One hole at infinite repulsion on a graph of five sites and five bonds

Four electrons, at most one to a site, move with the hopping T for each spin, whose one-particle matrix is also called T. For this Hamiltonian H, enclose the lowest eigenvalue E₀, and compare it with the fully polarized states, for
  (a) T = −(c₁†c₂ + c₂†c₃ + c₂†c₄ + c₃†c₄ + c₄†c₅ + h.c.)
  (b) T = −(2c₁†c₂ + 2c₂†c₃ + 3c₂†c₄ + c₃†c₄ + 2c₄†c₅ + h.c.)
  (c) T = −(c₁†c₂ + c₂†c₃ + 2c₂†c₄ + c₃†c₄ + c₄†c₅ + h.c.)
  (d) T = (c₁†c₂ + 3c₂†c₃ + c₂†c₄ + 3c₃†c₄ + c₄†c₅ + h.c.)

Bounds are rounded outwards (lower ones down, upper ones up). Percentages come from the rounded numbers as printed.

(a) Split a state by the hole's site. Each hop maps one part unitarily onto another, so by Cauchy–Schwarz the energy is at least that of one particle whose amplitudes are the parts' norms, with every hopping negative (Nagaoka). For a positive vector, the least ratio of image to vector bounds that matrix from below. The negative hoppings map (10, 23, 20, 23, 10) to (−23, −53, −46, −53, −23), so E₀ ≥ −53/23 ≥ −2.3044.

Among polarized electrons the hole moves with −T. For the hole's amplitudes x in a polarized state, xᵀ(2 − T)x = (1/2)(2x₁ + x₂)² + (1/2)(x₄ + 2x₅)² + (1/2)(x₂ + 2x₃ + x₄)² + (1/4)(2x₂ + x₄)² + (3/4)x₄², so no polarized state lies below −2.

Pair the electrons instead, in singlets (i,j) = (c†ᵢ↑c†ⱼ↓ + c†ⱼ↑c†ᵢ↓)/√2, and add up one pairing for each site of the hole:
hole | singlets | amplitude a
1 | (2,5)(3,4) | 3
2 | (1,5)(3,4) | 7
3 | (1,5)(2,4) | 6
4 | (1,5)(2,3) | 7
5 | (1,4)(2,3) | 3
A hop moves one end of a singlet, and each loop of 2k sites by which two pairings differ gives their overlap a factor (−½)ᵏ⁻¹. The hops have the overlaps 1 on 1–2, 2–3, 2–4, 3–4, 4–5. So ⟨H⟩ = −2Σ |Tᵢⱼ|·overlap·aᵢaⱼ/Σ aᵢ² = −2(21 + 42 + 49 + 42 + 21)/152 = −175/76 ≤ −2.3026, and no ground state is fully polarized.

Hence −2.3044 ≤ E₀ ≤ −2.3026, a gap of 0.078% of the trial energy's depth below the spectrum's mean (at 0). Numerically (uncertified) E₀ ≈ −2.30278, so the lower bound has 90% of the slack.

(b) The negative hoppings map (10, 23, 14, 21, 9) to (−46, −111, −67, −101, −42), so E₀ ≥ −111/23 ≥ −4.8261.

For the hole's amplitudes x in a polarized state, xᵀ(9/2 − T)x = (1/18)(9x₁ + 4x₂)² + (1/18)(4x₄ + 9x₅)² + (1/18)(4x₂ + 9x₃ + 2x₄)² + (1/882)(49x₂ + 46x₄)² + (97/98)x₄², so no polarized state lies below −9/2.

Pair the electrons instead:
hole | singlets | amplitude a
1 | (2,5)(3,4) | 2
2 | (1,5)(3,4) | 5
3 | (1,5)(2,4) | 3
4 | (1,5)(2,3) | 5
5 | (1,4)(2,3) | 2
The hops have the overlaps 1 on 1–2, 2–3, 2–4, 3–4, 4–5. So ⟨H⟩ = −2(20 + 30 + 75 + 15 + 20)/67 = −320/67 ≤ −4.7761, and no ground state is fully polarized.

Hence −4.8261 ≤ E₀ ≤ −4.7761, a gap of 1.0% of the trial energy's depth below the spectrum's mean (at 0). Numerically E₀ ≈ −4.7892, so the lower bound has 74% of the slack.

(c) The negative hoppings map (1, 3, 2, 3, 1) to (−3, −9, −6, −9, −3), so E₀ ≥ −3.

For the hole's amplitudes x in a polarized state, xᵀ(5/2 − T)x = (1/10)(5x₁ + 2x₂)² + (1/10)(2x₄ + 5x₅)² + (1/10)(2x₂ + 5x₃ + 2x₄)² + (1/170)(17x₂ + 16x₄)² + (33/170)x₄², so no polarized state lies below −5/2.

Pair the electrons instead:
hole | singlets | amplitude a
1 | (2,5)(3,4) | 1
2 | (1,5)(3,4) | 3
3 | (1,5)(2,4) | 2
4 | (1,5)(2,3) | 3
5 | (1,4)(2,3) | 1
The hops have the overlaps 1 on 1–2, 2–3, 2–4, 3–4, 4–5. So ⟨H⟩ = −2(3 + 6 + 18 + 6 + 3)/24 = −3, and no ground state is fully polarized. The bounds meet, so E₀ = −3.

(d) The negative hoppings map (2, 9, 11, 9, 2) to (−9, −44, −54, −44, −9), so E₀ ≥ −54/11 ≥ −4.9091.

Here −T already has only negative hoppings, so a polarized state is a ground state. The amplitudes (1, 5, 6, 5, 1) go to (−5, −24, −30, −24, −5), and ⟨H⟩ = −430/88 = −215/44 ≤ −4.8863.

Hence −4.9091 ≤ E₀ ≤ −4.8863, a gap of 0.47% of the trial energy's depth below the spectrum's mean (at 0). Numerically E₀ ≈ −4.8875, so the lower bound has 95% of the slack.